Quantum free energy of scalar vibrations on the stacked checkerboard lattice at T = 1/4

The infinite stacked checkerboard lattice has sites A and B in each cell (r₁,r₂,r₃). The bonds are A–A(1,0,0), A–A(0,0,1), A–B, A–B(1,0,0), A–B(0,−1,0), A–B(1,−1,0), B–B(0,1,0), B–B(0,0,1) and their translates, where a bare letter means cell 0. Each site has one displacement u, with mass 4 on A and 1 on B. Bonds have energy ½κ(u − u′)², with κ = 1 on every bond. With ħ and Boltzmann's constant 1, bound W, the excess of the quantum over the classical free energy per mode.

Bounds are rounded outwards (lower ones down, upper ones up), and the gaps between them come from the printed numbers.

W is the mean of g = T ln(sinh y/y), y = 2√x, over the eigenvalues x = ω² of D, the matrix of force constants with each row divided by the mass of its site. As a sum of T ln(1 + x/ν²) over Matsubara frequencies ν, g(x) has derivatives of alternating sign. The absolute entries of D map the site weights (1, 4) to (7, 52), at most 13 times as much, so x ≤ 13.

Site A has four springs to mass 4 and four springs to mass 1, so Dᵢᵢ = 2 and (D²)ᵢᵢ = 2² + 4×1/16 + 4×1/4 = 21/4.
Site B has four springs to mass 4 and four springs to mass 1, so Dᵢᵢ = 8 and (D²)ᵢᵢ = 8² + 4×1/4 + 4×1 = 69.

For k = 0, 1, …, the moments mₖ = ⟨xᵏ⟩ begin 1, 5, 297/8, 2575/8, 381865/128, 3680925/128, 146072037/512, 1483146915/512. The means of (13 − x)xᵏ begin 8, 223/8, 643/4, 153735/128, 160415/16, 45336063/512.

A Gauss, Radau or Lobatto rule replaces the spectrum by a few weighted nodes with the same moments up to order K, fixing none, one or both ends of x's range as nodes. The others are the roots of a polynomial that is orthogonal under the weight which vanishes at those ends. The rule integrates a Hermite interpolant of g, whose remainder has one sign, so rules with a node at 0 give lower bounds and the others upper bounds.
K = 1: Lobatto gives (8/13) g(0) + (5/13) g(13), so W ≥ 0.436.
   Gauss gives g(5), so W ≤ 0.571.
K = 2: Radau gives (97/297) g(0) + (200/297) g(297/40), so W ≥ 0.515.
   Radau gives (512/609) g(223/64) + (97/609) g(13) ≈ 0.362 + 0.181, so W ≤ 0.543.
K = 3: Lobatto gives 0.24356 g(0) + 0.66827 g(1286/223) + 0.088172 g(13) ≈ 0 + 0.4244 + 0.1001, so W ≥ 0.5245.
   Gauss, from the roots of 776x² − 8720x + 14791, gives 0.58745 g(2.082) + 0.41255 g(9.155) ≈ 0.1659 + 0.3670, so W ≤ 0.5329.
K = 4: Radau, from the roots of 236656x² − 3038200x + 7323905, gives 0.1254 g(0) + 0.5331 g(3.216) + 0.34145 g(9.6216) ≈ 0 + 0.2153 + 0.3146, so W ≥ 0.5299.
   Radau, from the roots of 521200x² − 5250592x + 7822169, gives 0.5302 g(1.818) + 0.43653 g(8.2563) + 0.03323 g(13) ≈ 0.1335 + 0.3607 + 0.0377, so W ≤ 0.5319.

Gaps are relative to the last row's midpoint, W ≈ 0.531, and some odd K are skipped.
K | W ≥ | W ≤ | gap/W
5 | 0.53084 | 0.53149 | 0.12%
6 | 0.53122 | 0.53141 | 0.036%
7 | 0.531276 | 0.531343 | 0.013%
8 | 0.531306 | 0.531330 | 0.0045%
10 | 0.5313172 | 0.5313203 | 0.00058%
12 | 0.53131881 | 0.53131923 | 7.9×10⁻⁵%
These rules and 16 exact moments took 0.1 s. The Wigner–Kirkwood series begins 5/6 − 33/40 + 1030/567 − 76373/15120 ≈ −3.226, with growing terms from the second on. Over a range of T, K = 8 gives:
T | W ≥ | W ≤
1 | 0.196958 | 0.196959
1/2 | 0.347780 | 0.347781
1/4 | 0.531306 | 0.531330
1/8 | 0.69969 | 0.70012
1/16 | 0.8259 | 0.8274

Doubling the mass of every B changes the moments to 1, 3, 89/8, 747/16, 27057/128, …, and K = 12 then gives 0.37032325 ≤ W′ ≤ 0.37032327. The reduced isotopic partition-function ratio r per B has ln r = 2(W − W′)/T, so 1.2879643 ≤ ln r ≤ 1.2879679, where Bigeleisen and Mayer's first-order formula gives 2.67.